A sum of squares for spinless fermions on an open chain of four sites

The c are fermion operators, and n = c†c. There are N particles. Enclose the lowest eigenvalue E₀ of
  (a) H = −2n₁n₂ + 2n₂n₃ − 2n₃n₄ − (c†₁c₂ + c†₂c₃ + c†₃c₄ + h.c.); N = 2
  (b) H = −n₁n₂ − 2n₂n₃ − n₃n₄ − (c†₁c₂ + 3c†₂c₃ + c†₃c₄ + h.c.); N = 2

Bounds are rounded outwards (lower ones down, upper ones up). Unless stated otherwise, percentages come from the rounded numbers as printed.

(a) The aim is to write the energy as a constant plus squares A†A, whose means cannot be negative. H is unchanged by complex conjugation and the site permutation (1 4)(2 3). Average the ground state over the group that these generate, and write ≃ between operators that then have equal means. Then H ≃ −4c†₁c₂ − 2c†₂c₃ − 4n₁n₂ + 2n₂n₃. Take
  A₁ = 4c₂ − 9c₃ + 4c₄ + 5n₃c₂ − n₃c₄ + 7n₄c₃
    A₁†A₁ = 16n₂ + 81n₃ + 16n₄ + 65n₂n₃ − 84n₃n₄ − (36c†₂c₃ − 16c†₂c₄ + 36c†₃c₄ − 11n₃c†₂c₄ − 28n₄c†₂c₃ + h.c.) ≃ 16n₁ + 97n₂ − 72c†₁c₂ + 32c†₁c₃ − 72c†₂c₃ − 84n₁n₂ + 65n₂n₃ + 56n₁c†₂c₃ + 22n₂c†₁c₃
  A₂ = 4c†₁ + 3c†₂ + 8c†₃ + 9n₁c†₂ + 5n₂c†₁ − 2n₂c†₃
    A₂†A₂ = 89 + 119n₁ + 28n₂ − 64n₃ − 200n₁n₂ + 28n₂n₃ − (108c†₁c₂ + 32c†₁c₃ + 18c†₂c₃ + 54n₁c†₂c₃ + 22n₂c†₁c₃ + h.c.) ≃ 89 + 119n₁ − 36n₂ − 216c†₁c₂ − 64c†₁c₃ − 36c†₂c₃ − 200n₁n₂ + 28n₂n₃ − 108n₁c†₂c₃ − 44n₂c†₁c₃
  (Σn − 2) ≃ −2 + 2n₁ + 2n₂, whose mean is 0
Let W = 2A₁†A₁ + A₂†A₂ − 79(Σn − 2), and compare it with the energy term by term:
operator | coefficient in W | in 90H
c†₁c₂ | 2·(−72) − 216 = −360 | −360
c†₂c₃ | 2·(−72) − 36 = −180 | −180
n₁n₂ | 2·(−84) − 200 = −368 | −360
n₂n₃ | 2·65 + 28 = 158 | 180
n₂ | 2·97 − 36 − 79·2 = 0 | 0
c†₁c₃ | 2·32 − 64 = 0 | 0
n₁c†₂c₃ | 2·56 − 108 = 4 | 0
n₂c†₁c₃ | 2·22 − 44 = 0 | 0
n₁ | 2·16 + 119 − 79·2 = −7 | 0
1 | 89 − 79·(−2) = 247 | 0
So 90H ≃ W − 247 + 7n₁ + 8n₁n₂ + 22n₂n₃ − 4n₁c†₂c₃. As ⟨W⟩ ≥ 0 and products of n's have means in [0, 1] and the other terms in [−½, ½], E₀ ≥ (−247 − 2)/90 = −83/30 ≥ −2.7667.

For an upper bound, take the state (unnormalized; a ket lists its sites' occupations, and its own creation operators stand in the order of those sites):
  6|1100⟩ + 4|1010⟩ + 3|1001⟩ + 2|0110⟩ + 4|0101⟩ + 6|0011⟩ on sites 1, 2, 3 and 4, with ⟨c†₁c₂⟩ = ⟨c†₃c₄⟩ = 20/117, ⟨c†₂c₃⟩ = 16/39, ⟨n₁n₂⟩ = ⟨n₃n₄⟩ = 4/13, ⟨n₂n₃⟩ = 4/117
This gives −4·(20/117) − 2·(16/39) = −176/117 from the hopping and −4·(4/13) + 2·(4/117) = −136/117 from the interaction. So ⟨H⟩ = −8/3 ≤ −2.6666.

Hence −2.7667 ≤ E₀ ≤ −2.6666, a gap of 6.7% of the energy that the trial state gains by hopping (1.504). Numerically (uncertified) E₀ ≈ −2.6700, so the lower bound has 97% of the slack. Of the unrounded lower bound's slack in the ground state, in shares rounded to add up, the squares in turn hold 4%, 5%, and the leftover terms 91%.

(b) Average as before. Then H ≃ −4c†₁c₂ − 6c†₂c₃ − 2n₁n₂ − 2n₂n₃. Take
  A₁ = 3c₁ − 8c₂ + 8c₃ − 3n₂c₁ − 8n₂c₃ + 6n₃c₂
    A₁†A₁ = 9n₁ + 64n₂ + 64n₃ − 9n₁n₂ − 124n₂n₃ − (24c†₁c₂ − 24c†₁c₃ + 64c†₂c₃ + 24n₂c†₁c₃ − 18n₃c†₁c₂ + h.c.) ≃ 9n₁ + 128n₂ − 48c†₁c₂ + 48c†₁c₃ − 128c†₂c₃ − 9n₁n₂ − 124n₂n₃ − 48n₂c†₁c₃ + 36n₃c†₁c₂
  A₂ = 2c†₁ + 5c†₃ − 2n₂c†₁ − 5n₂c†₃
    A₂†A₂ = 29 − 4n₁ − 29n₂ − 25n₃ + 4n₁n₂ + 25n₂n₃ − (10c†₁c₃ − 10n₂c†₁c₃ + h.c.) ≃ 29 − 4n₁ − 54n₂ − 20c†₁c₃ + 4n₁n₂ + 25n₂n₃ + 20n₂c†₁c₃
  A₃ = 3n₂ + 2n₃ − 4c†₂c₁ − 2c†₃c₂ − 3n₁n₂
    A₃†A₃ = 16n₁ + 13n₂ + 4n₃ − 25n₁n₂ + 8n₂n₃ − 12n₁n₂n₃ − (12c†₁c₂ + 4c†₂c₃ + 8n₃c†₁c₂ + h.c.) ≃ 16n₁ + 17n₂ − 24c†₁c₂ − 8c†₂c₃ − 25n₁n₂ + 8n₂n₃ − 16n₃c†₁c₂ − 12n₁n₂n₃
  (Σn − 2) ≃ −2 + 2n₁ + 2n₂, whose mean is 0
Let W = 5A₁†A₁ + 12A₂†A₂ + 10A₃†A₃ − 81(Σn − 2):
operator | in W | in 120H
c†₁c₂ | 5·(−48) + 10·(−24) = −480 | −480
c†₂c₃ | 5·(−128) + 10·(−8) = −720 | −720
n₁n₂ | 5·(−9) + 12·4 + 10·(−25) = −247 | −240
n₂n₃ | 5·(−124) + 12·25 + 10·8 = −240 | −240
n₂ | 5·128 + 12·(−54) + 10·17 − 81·2 = 0 | 0
n₁ | 5·9 + 12·(−4) + 10·16 − 81·2 = −5 | 0
n₃c†₁c₂ | 5·36 + 10·(−16) = 20 | 0
c†₁c₃ | 5·48 + 12·(−20) = 0 | 0
n₂c†₁c₃ | 5·(−48) + 12·20 = 0 | 0
n₁n₂n₃ | 10·(−12) = −120 | 0
1 | 12·29 − 81·(−2) = 510 | 0
So 120H ≃ W − 510 + 5n₁ + 7n₁n₂ − 20n₃c†₁c₂ + 120n₁n₂n₃. Thus E₀ ≥ (−510 − 10)/120 = −13/3 ≥ −4.3334.

For an upper bound, take the state:
  2|1100⟩ + 2|1010⟩ + |1001⟩ + 2|0110⟩ + 2|0101⟩ + 2|0011⟩ on sites 1, 2, 3 and 4, with ⟨c†₁c₂⟩ = ⟨c†₃c₄⟩ = 2/7, ⟨c†₂c₃⟩ = 8/21, ⟨n₁n₂⟩ = ⟨n₂n₃⟩ = ⟨n₃n₄⟩ = 4/21
This gives −4·(2/7) − 6·(8/21) = −24/7 from the hopping and −4·(4/21) = −16/21 from the interaction. So ⟨H⟩ = −88/21 ≤ −4.1904.

Hence −4.3334 ≤ E₀ ≤ −4.1904, a gap of 4.2% of the energy that the trial state gains by hopping (3.429). Numerically E₀ ≈ −4.1991, so the lower bound has 94% of the slack. The squares hold 16%, 4%, 20%, and the leftover terms 60%.